A particle in a polyiamond of 42 triangles

·· ·· ·· ▼A ▲B ▼C ▲D ·· ▲E ·· ·· ·· ··
·· ▲F ▼G ▲H ▼I ▲J ▼K ▲L ▼M ▲N ▼O ·· ··
▲P ▼Q ▲R ▼S ▲T ▼U ▲V ▼W ▲X ▼Y ▲Z ▼a ▲b
▼c ▲d ▼e ▲f ▼g ▲h ▼i ▲j ▼k ·· ·· ·· ··
·· ▼l ▲m ▼n ▲o ▼p ·· ·· ·· ·· ·· ·· ··

These equilateral triangles of side 1 are joined along their common edges. Bound the lowest eigenvalue λ₁ of the continuum −∇² with hard walls. How much must be known about the higher levels?

Bounds are rounded outwards (lower ones down, upper ones up), and the tabulated levels μ are rounded down and Ritz values up. Gaps come from the printed bounds.

The area is 21√3/2, so Faber–Krahn gives λ₁ ≥ 0.9990. Along the three lattice directions, chord lengths ℓ are at most (7, 5, 4) in R, S, T, U, V and W; (5, 5, 4) in H, I, J, K, L, e, f, g, h and i; (5, 5, 3) in M and d. Each chord costs at least π²/ℓ², |∇ψ|² is 2/3 of the three squared derivatives' sum, and no triangle, listed or not, has a smaller Σ1/ℓ² than the first, so λ₁ ≥ (2π²/3)(1/49 + 1/25 + 1/16) ≥ 0.8087.

Crouzeix–Raviart functions are linear on each triangle and match only at edge midpoints. Their lowest level μ obeys μu = 16u − 4s, where s sums u over the other edges of an edge's two triangles. By Collatz–Wielandt, the largest s/u for any positive u on the 52 inner edges bounds μ from below:

edge | u | s | s/u ≤
AB | 20 | 24 + 50 = 74 | 3.700
BC | 24 | 20 + 50 + 18 = 88 | 3.667
BI | 50 | 20 + 24 + 65 + 75 = 184 | 3.680
CD | 18 | 24 + 42 = 66 | 3.667
DK | 42 | 18 + 73 + 63 = 154 | 3.667
EM | 23 | 50 + 32 = 82 | 3.566
FG | 19 | 26 + 43 = 69 | 3.632
FQ | 26 | 19 + 25 + 52 = 96 | 3.693
GH | 43 | 19 + 65 + 74 = 158 | 3.675
HI | 65 | 50 + 43 + 74 + 75 = 242 | 3.724
HS | 74 | 43 + 65 + 76 + 91 = 275 | 3.717
IJ | 75 | 50 + 65 + 73 + 91 = 279 | 3.720
JK | 73 | 42 + 75 + 91 + 63 = 271 | 3.713
JU | 91 | 75 + 73 + 98 + 92 = 338 | 3.715
KL | 63 | 42 + 73 + 50 + 68 = 233 | 3.699
LM | 50 | 23 + 63 + 68 + 32 = 186 | 3.720
LW | 68 | 63 + 50 + 79 + 59 = 251 | 3.692
MN | 32 | 23 + 50 + 17 + 29 = 119 | 3.719
NO | 17 | 32 + 29 = 61 | 3.589
NY | 29 | 32 + 17 + 38 + 20 = 107 | 3.690
PQ | 25 | 26 + 13 + 52 = 91 | 3.640
Pc | 13 | 25 + 22 = 47 | 3.616
QR | 52 | 26 + 25 + 76 + 64 = 191 | 3.674
RS | 76 | 74 + 52 + 64 + 91 = 281 | 3.698
Re | 64 | 52 + 76 + 46 + 63 = 237 | 3.704
ST | 91 | 74 + 76 + 98 + 90 = 338 | 3.715
TU | 98 | 91 + 91 + 90 + 92 = 364 | 3.715
Tg | 90 | 91 + 98 + 74 + 72 = 335 | 3.723
UV | 92 | 91 + 98 + 79 + 74 = 342 | 3.718
VW | 79 | 68 + 92 + 74 + 59 = 293 | 3.709
Vi | 74 | 92 + 79 + 62 + 42 = 275 | 3.717
WX | 59 | 68 + 79 + 38 + 32 = 217 | 3.678
XY | 38 | 29 + 59 + 32 + 20 = 140 | 3.685
Xk | 32 | 59 + 38 + 20 = 117 | 3.657
YZ | 20 | 29 + 38 + 6 = 73 | 3.650
Za | 6 | 20 + 2 = 22 | 3.667
ab | 2 | 6 | 3.000
cd | 22 | 13 + 46 + 22 = 81 | 3.682
de | 46 | 64 + 22 + 22 + 63 = 171 | 3.718
dl | 22 | 22 + 46 + 13 = 81 | 3.682
ef | 63 | 64 + 46 + 74 + 50 = 234 | 3.715
fg | 74 | 90 + 63 + 50 + 72 = 275 | 3.717
fn | 50 | 63 + 74 + 24 + 25 = 186 | 3.720
gh | 72 | 90 + 74 + 62 + 41 = 267 | 3.709
hi | 62 | 74 + 72 + 41 + 42 = 229 | 3.694
hp | 41 | 72 + 62 + 18 = 152 | 3.708
ij | 42 | 74 + 62 + 20 = 156 | 3.715
jk | 20 | 32 + 42 = 74 | 3.700
lm | 13 | 22 + 24 = 46 | 3.539
mn | 24 | 50 + 13 + 25 = 88 | 3.667
no | 25 | 50 + 24 + 18 = 92 | 3.680
op | 18 | 41 + 25 = 66 | 3.667

So μ ≥ 16 − 4×242/65 = 72/65, from HI. Liu's bound 1/λ₁ ≤ 1/μ + (0.1893h)² allows for what such functions miss on triangles of side h. With h = 1 it gives λ₁ ≥ 1.065. From above, take a continuous piecewise linear ψ with these values on the lattice with h = 1/2, where dots lie on the wall:

             ·   ·   ·   ·   ·       ·
               ·   2   4   3   ·   ·   ·
         ·   ·   ·   7   8   6   ·   2   ·   ·   ·
       ·   4   7  11  13  12   9   6   3   1   ·
     ·   6  11  14  17  17  14  10   6   3   ·   ·   ·
   ·   5  11  16  19  19  17  13   9   4   1   0   0   ·
 ·   3   9  14  18  19  17  13   9   5   ·   ·   ·   ·   ·
   ·   5  10  14  16  15  11   7   4   ·
     ·   5   9  11  11   7   ·   ·   ·
       ·   3   5   6   4   ·
         ·   ·   ·   ·   ·

With Σψ² = 6766 and Σψψ′ = 18595 over neighbouring pairs, λ₁ ≤ 32(20298 − 18595)/(20298 + 18595) ≤ 1.402. On finer meshes, the same two methods give:

h | edges | μ | lower | upper | gap/upper | time
1/2 | 230 | 1.2597 | 1.245 | 1.390 | 10% | 20 ms
1/4 | 964 | 1.293 | 1.289 | 1.342 | 3.9% | 40 ms
1/8 | 3944 | 1.306 | 1.305 | 1.325 | 1.5% | 0.1 s
1/16 | 15952 | 1.31139 | 1.3111 | 1.3189 | 0.59% | 1.4 s (also bounding λ₂ to λ₅)

The finest mesh also proves λ₂ ≥ ρ = 2.58. For a normalized trial state u of energy Λ < ρ and a field σ with div σ = −Λu, let η² = ∫|σ − ∇u|². Lehmann–Goerisch gives 1/λ₁ ≤ 1/Λ + ρη²/(Λ²(ρ − Λ)).

degree | triangles | η² | lower | upper Λ | gap/upper | time
2 | 168 | 0.0142 | 1.296 | 1.3252 | 2.2% | 20 ms
4 | 168 | 0.0036 | 1.3099 | 1.3173 | 0.56% | 30 ms
2 | 304, graded | 0.0020 | 1.3127 | 1.3168 | 0.31% | 20 ms
4 | 440, graded | 1.7×10⁻⁵ | 1.314986 | 1.315021 | 0.0027% | 80 ms

Keep degree 4 without grading, whose lowest Ritz values are 1.3173, 2.597, 3.824 and 4.492. With n states, ρ must bound level n + 1 and exceed the n-th of these.

n | source of ρ | ρ | λ₁ ≥ | gap/1.3173
1 | two equal discs (Krahn–Szegő) | 1.99 | 1.306 | 0.86%
1 | h = 1/2 | 2.42 | 1.3094 | 0.60%
1 | h = 1/4 | 2.53 | 1.3098 | 0.57%
1 | h = 1/16 | 2.58 | 1.3099 | 0.56%
2 | h = 1/16 | 3.80 | 1.3117 | 0.43%
4 | h = 1/16 | 5.47 | 1.3125 | 0.36%